Spectral gap of a quantum graph with 13 vertices and 21 wires

The wires are AI, CM, EK, IJ of length 1; AD, AE, BD, GJ, HI of length 2; DF, DK, FG, FL, GH, IK of length 3; AB, BC, BH, CE, EL, JL of length 4. The Hamiltonian is −d²/dx², with ψ continuous and outgoing slopes that add up to zero at each vertex, so λ₁ = 0. Bound the gap λ₂. How far does it rise when two vertices are merged?

Bounds are rounded outwards (lower ones down, upper ones up). Percentages and ratios come from the printed bounds.

Cutting CM disconnects the graph, so rearrangement compares it only with an interval of the same length 56 (Nicaise): λ₂ ≥ π²/3136 ≥ 0.00314.

From above, take ψ linear on each wire, with A = 0, B = 4, C = 11, D = 1, E = 2, F = −5, G = −5, H = −2, I = −2, J = −4, K = 1, L = −5, M = 12.

wire | ℓ | ∫ψ′² | ∫ψ | ∫ψ²
AB | 4 | 4 | 8 | 64/3
AD | 2 | 1/2 | 1 | 2/3
AE | 2 | 2 | 2 | 8/3
AI | 1 | 4 | −1 | 4/3
BC | 4 | 49/4 | 30 | 724/3
BD | 2 | 9/2 | 5 | 14
BH | 4 | 9 | 4 | 16
CE | 4 | 81/4 | 26 | 196
CM | 1 | 1 | 23/2 | 397/3
DF | 3 | 12 | −6 | 21
DK | 3 | 0 | 3 | 3
EK | 1 | 1 | 3/2 | 7/3
EL | 4 | 49/4 | −6 | 76/3
FG | 3 | 0 | −15 | 75
FL | 3 | 0 | −15 | 75
GH | 3 | 3 | −21/2 | 39
GJ | 2 | 1/2 | −9 | 122/3
HI | 2 | 0 | −4 | 8
IJ | 1 | 4 | −3 | 28/3
IK | 3 | 3 | −3/2 | 3
JL | 4 | 1/4 | −18 | 244/3
all | 56 | 187/2 | 3 | 3026/3

With its mean removed, λ₂ ≤ (187/2)/(3026/3 − 3²/56) = 15708/169429 ≤ 0.09272.

On all such functions, ∫ψ′² − 0.09∫ψ² has the diagonal (1.98, 0.83, 1.23, 1.367, 1.67, 0.73, 0.9267, 0.8133, 2.623, 1.54, 1.457, 0.5033, 0.97) and the off-diagonals −1.015 for ℓ = 1, −0.53 for ℓ = 2, −0.3783 for ℓ = 3 and −0.31 for ℓ = 4. Of its pivots 1.98, 0.781, 1.11, 0.691, 1.30, 0.504, 0.643, 0.091, −11.6, 2.48, 1.20, 0.438, 0.011, one is negative, so these functions' gap exceeds 0.09. The rest of a general ψ vanishes at the vertices, adds its energy without a cross term, and costs at least π²/16. By Cauchy–Schwarz, 1/λ₂ ≤ 1/0.09 + 16/π², so λ₂ ≥ 0.07854. Dividing the wires into equal elements, the same two arguments give:

length | nodes | lower | upper | width/upper | time
1 | 48 | 0.08427 | 0.08501 | 0.87% | 5 ms
1/2 | 104 | 0.08437 | 0.08456 | 0.22% | 10 ms
1/4 | 216 | 0.084400 | 0.084446 | 0.054% | 30 ms
1/8 | 440 | 0.084406 | 0.084418 | 0.014% | 0.2 s

On a wire of length ℓ, a solution of energy k² is fixed by its end values, which allows an exact count. The number of levels below k² is Σ⌊kℓ/π⌋ plus the number of negative Gaussian pivots of the vertex matrix with diagonal Σ cot kℓ and off-diagonals −1/sin kℓ.

Here every kℓ is below π, so only the pivots count.

k | pivots, A to M | count
0.29053 | 6.82, 2.65, 3.76, 2.35, 4.40, 1.73, 2.22, 0.134, −108, 7.89, 4.11, 1.45, 2.5×10⁻⁵ | 1
0.29054 | 6.82, 2.65, 3.76, 2.35, 4.40, 1.73, 2.22, 0.134, −109, 7.88, 4.10, 1.45, −0.00016 | 2

The count alone gives 0.0844076 ≤ λ₂ ≤ 0.0844135, and its lower bound is 27 times the first one.

Merging is one constraint, so the new gap lies between λ₂ and λ₃. The same count gives λ₃ ≤ 0.1368, and is repeated for eight of the 78 pairs, starting where the trial ψ differs most.

merged | trial ψ at its vertices | new λ₂ ≥ | new λ₂ ≤ | change of midpoint
F with M | −5, 12 | 0.13236 | 0.13237 | +57%
C with I | 11, −2 | 0.11635 | 0.11636 | +38%
C with E | 11, 2 | 0.10859 | 0.10860 | +29%
D with L | 1, −5 | 0.092568 | 0.092569 | +9.7%
A with J | 0, −4 | 0.094928 | 0.094929 | +12%
H with K | −2, 1 | 0.086342 | 0.086343 | +2.3%
A with K | 0, 1 | 0.084556 | 0.084557 | +0.17%
H with I | −2, −2 | 0.084452 | 0.084453 | +0.05%

Among these, the largest rise is 57%, for F with M.